Weighted cluster bounds for the extended Hubbard model on the stacked kagome lattice at n = 1

Spin-½ electrons move on an infinite three-dimensional lattice with sites A, B and C in each cell. Each cell's bonds, with the far end's cell offset in brackets, are of two types:
  α: A–B, A–C, B–C, B–A(1,0,0), C–A(0,1,0), B–C(1,−1,0)
  β (between layers): A–A(0,0,1), B–B(0,0,1), C–C(0,0,1)
Each site has six bonds.

  H = Σ_bonds [−t T_ij + V q_i q_j] + Σ_sites (U/2) q_i²,

with T_ij = Σ_σ (c†_iσ c_jσ + h.c.) and q_i = n_i − 1. Here t = 1, V = 0.5 and U = 6. There is n = 1 electron per site, and e is the ground-state energy per site. How well do clusters of 2 to 8 sites bound e from below?

Bounds are rounded outwards (lower ones down, upper ones up), and levels are rounded down unless marked “about”. Unless stated otherwise, gaps and percentages come from the printed numbers.

Single bonds. Sharing each site's terms equally among its bonds writes H as a sum of two-site operators h.
  α, 6 per cell: h = −T_12 + 0.5 q_1 q_2 + 0.5(q_1² + q_2²). Its covalent and even ionic singlets form [[0, −2], [−2, 0.5]]. With N = 0 to 4 electrons the lowest levels are 1.5, −0.5, 0.25 − 0.25√65 ≥ −1.7656, −0.5 and 1.5.
  β, 3 per cell: the same h as α.
The minima add, so e ≥ [6 × (−1.7656) + 3 × (−1.7656)]/3 = −5.2968.

Upper bounds come from trial states. Uncorrelated sites, filled at random so as to minimize just the on-site terms, have energy 0. A Hartree–Fock state in a doubled cell (local spins up to 0.38, hardly any net spin) gives e ≤ −0.7757. Separate rods holding 2/3 of the bonds, in matrix-product states of bond dimension 50, give e ≤ −0.6127. A gap is the distance from a lower bound to −0.7757, relative to the energy 0.7757 gained over the uncorrelated sites.

Anderson's clusters. Averaging a ground state over the lattice's symmetries keeps its energy and gives equivalent terms equal means. All sites are equivalent. So if a cluster operator h has the same total coefficient, for each type of term, as one cell of H − μ Σ q_i, then 3e = ⟨h⟩, which is at least the lowest level λ of h over all sectors of particle number and Sᶻ. Each bound has its own best μ, and a cluster's means refer to a mixture of the lowest states of h with the right density. The table gives the lower bound on e when each total is shared equally, and when the shares are optimized. Sites are named by position, so B100 is site B of cell (1,0,0).
row | sites | shape | bonds | largest sector | equal weights | optimized | gap | seconds
(a) | A000 B000 A001 | path | 1α 1β | 9 | −3.8510 | −3.5383 | 356% | <0.1
(b) | A000 B000 A001 B001 | 4-ring | 2α 2β | 36 | −3.1361 | −3.1361 | 304% | <0.1
(c) | A000 B000 C000 A001 | triangle, one dangling site | 3α 1β | 36 | −2.8265 | −2.2562 | 191% | 0.1
(d) | A000 B000 C000 A001 B001 | triangle, 4-ring | 4α 2β | 100 | −2.1239 | −1.9491 | 151% | 0.2
(e) | A000 A001 B001 C001 A002 | triangle, two dangling sites | 3α 2β | 100 | −2.3863 | −1.9096 | 146% | 0.1
(f) | A000 B000 C000 A001 B001 C001 | two triangles, three 4-rings | 6α 3β | 400 | −1.6647 | −1.6647 | 115% | 0.1
(g) | A010 B010 C010 B011 C100 A110 | two triangles, one dangling site | 6α 1β | 400 | −2.7485 | −1.8062 | 133% | 0.7
(h) | A000 B000 C000 A001 B001 C001 A002 | two triangles, three 4-rings, one dangling site | 6α 4β | 1225 | −1.8092 | −1.6365 | 111% | 1
(i) | B010 A011 B011 C011 B012 C101 A111 | two triangles, two dangling sites | 6α 2β | 1225 | −2.1992 | −1.4363 | 85% | 1
(j) | A000 B000 C000 A001 B001 C001 A002 B002 | two triangles, four 4-rings | 7α 5β | 4900 | −1.7920 | −1.6084 | 107% | 10
(k) | A010 B010 A011 B011 C011 B012 C101 A111 | two triangles, 4-ring, one dangling site | 7α 3β | 4900 | −2.0708 | −1.4334 | 85% | 21
With equal weights (g), (h), (i), (j) and (k) each lose to some smaller cluster. Optimized, (h) with 7 sites beats every equal-weight row. At equal size, optimized (e) beats (d), (i) beats (h) and (k) beats (j) despite having fewer bonds.

Number the sites as listed, from 1. Row (a) has bonds α 12, β 13. Its optimized weights, at μ = 0, round to
  h = −6 T_12 − 3 T_13 + 6.5 q_1² + 2.54 q_2² − 0.04 q_3² + 3 q_1 q_2 + 1.5 q_1 q_3.
With 0, 1, 2, … electrons the lowest levels are about 13.50, −1.83, −10.614, −10.615, −10.614, −1.83, 13.50. The proved minimum gives e ≥ −10.6155/3 = −3.5385. A separate certificate, not shown, has less rounded coefficients, and its own minimum over all particle numbers gives −3.5383.

Row (e) has bonds α 23 24 34, β 12 25. Its optimized weights, at μ = 0.83, round to
  h = −4.89(T_23 + T_24)/2 − 1.11 T_34 − 3(T_12 + T_25)/2 + 0.63(q_1² + q_5²)/2 + 5.74 q_2² + 2.63(q_3² + q_4²)/2 + 2.96(q_2 q_3 + q_2 q_4)/2 + 0.04 q_3 q_4 + 1.5(q_1 q_2 + q_2 q_5)/2 + 0.12(q_1 + q_5)/2 − 0.87 q_2 − 1.74(q_3 + q_4)/2.
The levels are about 15.99, 3.07, −4.03, −4.97, −5.726, −5.730, −5.731, −5.46, −4.37, 0.04, 11.01. The proved minimum gives e ≥ −5.7311/3 ≥ −1.9104. A separate certificate with less rounded coefficients gives −1.9096.

Row (g) has bonds α 12 13 23 25 26 56, β 24. Its optimized weights, at μ = 0.03, round to
  h = −5.97(T_12 + T_23 + T_25 + T_26)/4 − 0.03(T_13 + T_56)/2 − 3 T_24 + 0.14(q_1² + q_3² + q_5² + q_6²)/4 + 8.25 q_2² + 0.61 q_4² + 2.96(q_1 q_2 + q_2 q_3 + q_2 q_5 + q_2 q_6)/4 + 0.04(q_1 q_3 + q_5 q_6)/2 + 1.5 q_2 q_4 − 0.02(q_1 + q_3 + q_5 + q_6)/4 − 0.03 q_2 − 0.04 q_4.
The levels are about 13.59, −0.57, −5.34, −5.415, −5.421, −5.423, −5.414, −5.417, −5.404, −5.415, −5.399, −0.69, 13.41. The proved minimum gives e ≥ −5.4228/3 = −1.8076. A separate certificate with less rounded coefficients gives −1.8062.

Row (i) has bonds α 23 24 34 36 37 67, β 13 35. In its certificate, at μ = 0.05, h is the sum over rows of the coefficient times the average of the operators.
operators | equal share | mean at equal shares (uncertified) | optimized coefficient, rounded
T_ij on α bonds, total −6:
  T_23, T_34, T_36, T_37 | 2/3 | 0.46 | −5.93
  T_24, T_67 | 1/3 | 1.70 | −0.07
q_i², total 9:
  q_1², q_5² | 2/7 | 0.27 | 0.11
  q_2², q_4², q_6², q_7² | 4/7 | 0.30 | 0.39
  q_3² | 1/7 | 0.44 | 8.5
q_i q_j on α bonds, total 3:
  q_2 q_3, q_3 q_4, q_3 q_6, q_3 q_7 | 2/3 | −0.03 | 2.97
  q_2 q_4, q_6 q_7 | 1/3 | −0.25 | 0.03
q_i, total −0.15:
  q_1, q_5 | 2/7 | 0.11 | 0.02
  q_2, q_4, q_6, q_7 | 4/7 | −0.05 | −0.13
  q_3 | 1/7 | −0.02 | −0.04
The terms that leave no choice add −3(T_13 + T_35)/2 + 1.5(q_1 q_3 + q_3 q_5)/2.
The levels are about 13.65, −0.37, −4.17, −4.22, −4.271, −4.283, −4.308, −4.310, −4.309, −4.303, −4.307, −4.294, −4.306, −0.59, 13.35. The proved minimum gives e ≥ −4.3101/3 = −1.4367. A separate certificate with less rounded coefficients gives −1.4363. Equal weights let ⟨T_24⟩ exceed ⟨T_23⟩ by 1.24, and the optimum brings both to about 0.71.

Reweighting (i) gains 0.7629, or 54% of its gap at equal weights. By the unrounded bounds of separate runs, reweighting only T_ij gives 51% of that gain, only q_i q_j gives 28%, only q_i² gives 12% and only q_i gives 11%. Reweighting all but T_ij gives 52%, all but q_i q_j gives 98%, all but q_i² gives 52% and all but q_i gives over 99%.

The gap 0.6606 of (i) splits among the terms of H by the difference of their uncertified means:
term | coefficient per site | mean in the bound | in the best trial state | part of the gap
T_ij on α bonds | −2 | 0.7118 | 0.4320 | 0.560
T_ij on β bonds | −1 | 0.7374 | 0.5088 | 0.229
q_i² | 3 | 0.2665 | 0.2141 | −0.157
q_i q_j on α bonds | 1 | −0.0481 | −0.0293 | 0.019
q_i q_j on β bonds | 0.5 | −0.0530 | −0.0324 | 0.010

Result: −1.4334 ≤ e ≤ −0.7757, a gap of 85%. The lower bound comes from row (k), by a separate certificate that is not shown.